Conserved strings in an Ising model with transverse fields on some sites on a graph of five sites and six bonds

Each site has a spin ½ with Pauli matrices X, Y, Z, and a string is a product of these. Find the lowest eigenvalue E₀, and the next, of
  (a) H = Z₁Z₂ + Z₁Z₃ + Z₂Z₃ + 2Z₂Z₄ + 2Z₃Z₄ + 2Z₄Z₅ − 2X₂
  (b) H = −3Z₁Z₂ − 3Z₁Z₃ − Z₂Z₃ − 3Z₂Z₄ − 3Z₃Z₄ − Z₄Z₅ − X₄
  (c) H = −Z₁Z₂ − Z₁Z₃ − 2Z₂Z₃ − 2Z₂Z₄ − 2Z₃Z₄ − Z₄Z₅ − 2X₂ − 2X₅
  (d) H = −Z₁Z₂ − 2Z₁Z₃ − Z₂Z₃ − 4Z₂Z₄ − Z₃Z₄ − 2Z₄Z₅ − 4X₁

Lower bounds are rounded down. Percentages come from the rounded numbers as printed.

(a) A sum Σ aP of mutually anticommuting strings squares to Σ a², so it is at least −√(Σ a²). Splitting the terms into such groups,
  −2X₂ + 2Z₂Z₄ ≥ −√(4 + 4) = −2√2
  Z₁Z₂ + Z₁Z₃ + Z₂Z₃ + 2Z₃Z₄ + 2Z₄Z₅ ≥ −7 (term by term)
and E₀ ≥ −7 − 2√2 ≥ −9.8285.

The independent strings q₁ = Z₁Z₃, q₂ = Z₁Z₄ and q₃ = Z₄Z₅ commute with each other and with every term, so each can be set to ±1. Since Z₂Z₃ = q₁·Z₁Z₂, Z₂Z₄ = q₂·Z₁Z₂, Z₁Z₃ = q₁, Z₃Z₄ = q₁q₂, Z₄Z₅ = q₃,
  H = q₁ + 2q₁q₂ + 2q₃ + (1 + q₁ + 2q₂)Z₁Z₂ − 2X₂.
Here Z₁Z₂ and X₂ anticommute. In a sector their sum is traceless, and gives a square root with either sign.

Each row is a sector. Its lowest level is the constant, if any, minus the length of each vector of coefficients.
q₁ q₂ q₃ | constant | coefficients of Z₁Z₂, X₂ | lowest level
+ + + | 5 | (4, −2) | 5 − 2√5 ≈ 0.528
+ + − | 1 | (4, −2) | 1 − 2√5 ≈ −3.472
+ − + | 1 | (0, −2) | −1
+ − − | −3 | (0, −2) | −5
− + + | −1 | (2, −2) | −1 − 2√2 ≈ −3.828
− + − | −5 | (2, −2) | −5 − 2√2 ≈ −7.828
− − + | 3 | (−2, −2) | 3 − 2√2 ≈ 0.172
− − − | −1 | (−2, −2) | −1 − 2√2 ≈ −3.828

Each choice of the q's and of the roots' signs holds two states. So E₀ = −5 − 2√2 ≈ −7.8284, with two states. The next level is −5, and the gap is 2√2 ≈ 2.8284. The first bound was 26% too low.

(b) Grouping the terms,
  −X₄ − 3Z₂Z₄ ≥ −√(1 + 9) = −√10
  −3Z₁Z₂ − 3Z₁Z₃ − Z₂Z₃ − 3Z₃Z₄ − Z₄Z₅ ≥ −11 (term by term)
and E₀ ≥ −11 − √10 ≥ −14.1623.

The independent strings q₁ = Z₁Z₂, q₂ = Z₁Z₃ and q₃ = Z₂Z₅ commute with each other and with every term, so each can be set to ±1. Since Z₃Z₄ = q₁q₂·Z₂Z₄, Z₄Z₅ = q₃·Z₂Z₄, Z₁Z₂ = q₁, Z₁Z₃ = q₂, Z₂Z₃ = q₁q₂,
  H = −3q₁ − 3q₂ − q₁q₂ + (−3 − 3q₁q₂ − q₃)Z₂Z₄ − X₄.
Here Z₂Z₄ and X₄ anticommute. In a sector their sum is traceless, and gives a square root with either sign.

q₁ q₂ q₃ | constant | coefficients of Z₂Z₄, X₄ | lowest level
+ + + | −7 | (−7, −1) | −7 − 5√2 ≈ −14.071
+ + − | −7 | (−5, −1) | −7 − √26 ≈ −12.099
+ − + | 1 | (−1, −1) | 1 − √2 ≈ −0.414
+ − − | 1 | (1, −1) | 1 − √2 ≈ −0.414
− + + | 1 | (−1, −1) | 1 − √2 ≈ −0.414
− + − | 1 | (1, −1) | 1 − √2 ≈ −0.414
− − + | 5 | (−7, −1) | 5 − 5√2 ≈ −2.071
− − − | 5 | (−5, −1) | 5 − √26 ≈ −0.099

Each choice of the q's and of the roots' signs holds two states. So E₀ = −7 − 5√2 ≈ −14.0711, with two states. The next level is −7 − √26, and the gap is 5√2 − √26 ≈ 1.9720. The first bound was 0.65% too low.

(c) Grouping the terms,
  −2X₂ − 2Z₂Z₃ ≥ −√(4 + 4) = −2√2
  −2X₅ − Z₄Z₅ ≥ −√(4 + 1) = −√5
  −Z₁Z₂ − Z₁Z₃ − 2Z₂Z₄ − 2Z₃Z₄ ≥ −6 (term by term)
and E₀ ≥ −6 − 2√2 − √5 ≥ −11.0645.

The independent strings q₁ = Z₁Z₃ and q₂ = Z₁Z₄ commute with each other and with every term, so each can be set to ±1. Since Z₂Z₃ = q₁·Z₁Z₂, Z₂Z₄ = q₂·Z₁Z₂, Z₁Z₃ = q₁, Z₃Z₄ = q₁q₂,
  H = −q₁ − 2q₁q₂ + (−1 − 2q₁ − 2q₂)Z₁Z₂ − 2X₂ − Z₄Z₅ − 2X₅.
Here Z₁Z₂ and X₂ anticommute, and Z₄Z₅ and X₅ anticommute, while the two groups commute. In a sector both groups and their product are traceless, so each gives a square root with either sign.

q₁ q₂ | constant | coefficients of Z₁Z₂, X₂ | coefficients of Z₄Z₅, X₅ | lowest level
+ + | −3 | (−5, −2) | (−1, −2) | −3 − √5 − √29 ≈ −10.621
+ − | 1 | (−1, −2) | (−1, −2) | 1 − 2√5 ≈ −3.472
− + | 3 | (−1, −2) | (−1, −2) | 3 − 2√5 ≈ −1.472
− − | −1 | (3, −2) | (−1, −2) | −1 − √5 − √13 ≈ −6.842

Each choice of the q's and of the roots' signs holds two states. So E₀ = −3 − √5 − √29 ≈ −10.6212, with two states. The next level is −1 − √5 − √13, and the gap is 2 − √13 + √29 ≈ 3.7796. The first bound was 4.2% too low.

(d) Grouping the terms,
  −4X₁ − 2Z₁Z₃ ≥ −√(16 + 4) = −2√5
  −Z₁Z₂ − Z₂Z₃ − 4Z₂Z₄ − Z₃Z₄ − 2Z₄Z₅ ≥ −9 (term by term)
and E₀ ≥ −9 − 2√5 ≥ −13.4722.

The independent strings q₁ = Z₂Z₃, q₂ = Z₂Z₄ and q₃ = Z₄Z₅ commute with each other and with every term, so each can be set to ±1. Since Z₁Z₃ = q₁·Z₁Z₂, Z₂Z₃ = q₁, Z₂Z₄ = q₂, Z₃Z₄ = q₁q₂, Z₄Z₅ = q₃,
  H = −q₁ − 4q₂ − q₁q₂ − 2q₃ + (−1 − 2q₁)Z₁Z₂ − 4X₁.
Here Z₁Z₂ and X₁ anticommute. In a sector their sum is traceless, and gives a square root with either sign.

q₁ q₂ q₃ | constant | coefficients of Z₁Z₂, X₁ | lowest level
+ + + | −8 | (−3, −4) | −13
+ + − | −4 | (−3, −4) | −9
+ − + | 2 | (−3, −4) | −3
+ − − | 6 | (−3, −4) | 1
− + + | −4 | (1, −4) | −4 − √17 ≈ −8.123
− + − | 0 | (1, −4) | −√17 ≈ −4.123
− − + | 2 | (1, −4) | 2 − √17 ≈ −2.123
− − − | 6 | (1, −4) | 6 − √17 ≈ 1.877

Each choice of the q's and of the roots' signs holds two states. So E₀ = −13, with two states. The next level is −9, and the gap is 4. The first bound was 3.6% too low.